A rational local energy for a three-term power-law potential in three dimensions

(a) A particle in three dimensions has H = −∇² + V with V = r³ + 2r² + 4/r² (ħ²/2m = 1). E₀ is its lowest energy with angular momentum ℓ = 1. Bound E₀ by Barta's inequality, with a polynomial factor in the positive function, and by a trial state.
(b) As in (a), with V = 2r³ + 2r² + 4/r².
(c) As in (a), with V = 4r³ + 2r² + 4/r².

Bounds are rounded outwards (lower ones down, upper ones up). Gaps and percentages come from the rounded numbers as printed.

(a) Writing ψ = rYf(r), with Y a spherical harmonic, makes f a radial function in 5 dimensions, with ∇²f = f″ + 4f′/r and weight r⁴.

If f > 0 and U = Hf/f, the energy of any gf is ∫f²(g′² + Ug²) with the same weight, so E₀ ≥ inf U.

Take f = φ = r e^(−2r). Then
  f′/φ = 1/r − 2
  ∇²f/φ = 4 − 12/r + 4/r²
  U = r³ + 2r² − 4 + 12/r
  r(U − 21/2) = r⁴ + 2r³ − 29r/2 + 12 = (r − 7/6)²(r² + 13r/3 + 35/4) + r/54 + 13/144 ≥ 0
so E₀ ≥ 21/2 = 10.5.

Take f = (1 − 5r/2 + 3r²)φ with φ = r e^(−9r/2). It is positive, as 3r² − 5r/2 + 1 = 3(r − 5/12)² + 23/48. Then
  f′/φ = −27r²/2 + 81r/4 − 19/2 + 1/r
  ∇²f/φ = 243r²/4 − 1485r/8 + 657/4 − 52/r + 4/r²
  U = (3r⁵ + 7r⁴/2 − 4r³ − 235r²/4 + 1485r/8 − 609/4 + 42/r)/(1 − 5r/2 + 3r²)
  r(6r² − 5r + 2)(U − 303/25) = 6r⁶ + 7r⁵ − 8r⁴ − 9511r³/50 + 8637r²/20 − 16437r/50 + 84 = (r − 7/10)²[(r − 7/5)²(6r² + 161r/5 + 4051/50) + 8(r − 6/5)² + 23r/500 + 181/1250] + (1/8)(r − 19/10)² + 231r/50000 + 2139/100000 ≥ 0
so E₀ ≥ 303/25 = 12.12.

Upper bound. The mean energy of any trial state is at least E₀. The state f = r e^(−a²r²/2) has ⟨rⁿ⁺²⟩/⟨rⁿ⟩ = (n + 7)/(2a²) and ⟨r⟩ = 16/(5√π·a), and kinetic energy 19a²/10. So ⟨H⟩ = 19a²/10 + 64/(5√π·a³) + 7/a² + 8a²/5, which has a minimum near a = 1.43, and a = 17/12 gives E₀ ≤ 5491/1440 + 110592/(24565√π) + 1008/289 + 289/90 < 13.053.

So 12.120 ≤ E₀ ≤ 13.053, a gap of 15% of the height above the bottom of the well (6.06). Numerically (uncertified) E₀ ≈ 13.0436. On the same scale the lower bounds 10.500 and 12.120 miss it by 42% and 15%, and the upper by 0.16%.

(b) Take f = φ = r e^(−3r). Then
  f′/φ = 1/r − 3
  ∇²f/φ = 9 − 18/r + 4/r²
  U = 2r³ + 2r² − 9 + 18/r
  r(U − 12) = 2r⁴ + 2r³ − 21r + 18 = (r − 5/4)²(2r² + 7r + 51/8) + 8(r − 1)² + 5/128 ≥ 0
so E₀ ≥ 12.

Take f = (1 − 5r/2 + 9r²/2)φ with φ = r e^(−9r/2). It is positive, as 9r²/2 − 5r/2 + 1 = (9/2)(r − 5/18)² + 47/72. Then
  f′/φ = −81r²/4 + 99r/4 − 19/2 + 1/r
  ∇²f/φ = 729r²/8 − 2025r/8 + 765/4 − 52/r + 4/r²
  U = (9r⁵ + 4r⁴ − 3r³ − 713r²/8 + 2025r/8 − 693/4 + 42/r)/(1 − 5r/2 + 9r²/2)
  r(9r² − 5r + 2)(U − 83/6) = 18r⁶ + 8r⁵ − 6r⁴ − 1211r³/4 + 6905r²/12 − 2245r/6 + 84 = (r − 7/6)²[r(r − 1/2)²(18r + 68) + (449/3)(r − 5/8)² + r/3 + 4369/1344] + 509r²/1512 + 127r/144 ≥ 0
so E₀ ≥ 83/6 > 13.833.

Upper bound. The state f = r e^(−a²r²/2) has ⟨rⁿ⁺²⟩/⟨rⁿ⟩ = (n + 7)/(2a²) and ⟨r⟩ = 16/(5√π·a), and kinetic energy 19a²/10. So ⟨H⟩ = 19a²/10 + 128/(5√π·a³) + 7/a² + 8a²/5, which has a minimum near a = 1.56, and a = 19/12 gives E₀ ≤ 6859/1440 + 221184/(34295√π) + 1008/361 + 361/90 < 15.206.

So 13.833 ≤ E₀ ≤ 15.206, a gap of 19% of the height above the bottom of the well (7.23). Numerically (uncertified) E₀ ≈ 15.1862. On the same scale the lower bounds 12.000 and 13.833 miss it by 44% and 19%, and the upper by 0.27%.

(c) Take f = φ = r e^(−3r). Then
  f′/φ = 1/r − 3
  ∇²f/φ = 9 − 18/r + 4/r²
  U = 4r³ + 2r² − 9 + 18/r
  r(U − 74/5) = 4r⁴ + 2r³ − 119r/5 + 18 = (r − 1)²(4r² + 10r + 8) + 8(r − 89/80)² + 79/800 ≥ 0
so E₀ ≥ 74/5 = 14.8.

Take f = (1 − 3r + 6r²)φ with φ = r e^(−5r). It is positive, as 6r² − 3r + 1 = 6(r − 1/4)² + 5/8. Then
  f′/φ = −30r² + 33r − 11 + 1/r
  ∇²f/φ = 150r² − 375r + 253 − 60/r + 4/r²
  U = (24r⁵ − 2r³ − 148r² + 375r − 229 + 48/r)/(1 − 3r + 6r²)
  r(6r² − 3r + 1)(U − 67/4) = 24r⁶ − 2r⁴ − 497r³/2 + 1701r²/4 − 983r/4 + 48 = (r − 1/2)²[r(r − 1)²(24r + 72) + 136(r − 621/544)² + 10543/10880] + (729/160)(r − 47/54)² ≥ 0
so E₀ ≥ 67/4 = 16.75.

Upper bound. The state f = r e^(−a²r²/2) has ⟨rⁿ⁺²⟩/⟨rⁿ⟩ = (n + 7)/(2a²) and ⟨r⟩ = 16/(5√π·a), and kinetic energy 19a²/10. So ⟨H⟩ = 19a²/10 + 256/(5√π·a³) + 7/a² + 8a²/5, which has a minimum near a = 1.74, and a = 7/4 gives E₀ ≤ 931/160 + 16384/(1715√π) + 16/7 + 49/10 < 18.395.

So 16.750 ≤ E₀ ≤ 18.395, a gap of 18% of the height above the bottom of the well (8.94). Numerically (uncertified) E₀ ≈ 18.3716. On the same scale the lower bounds 14.800 and 16.750 miss it by 40% and 18%, and the upper by 0.26%.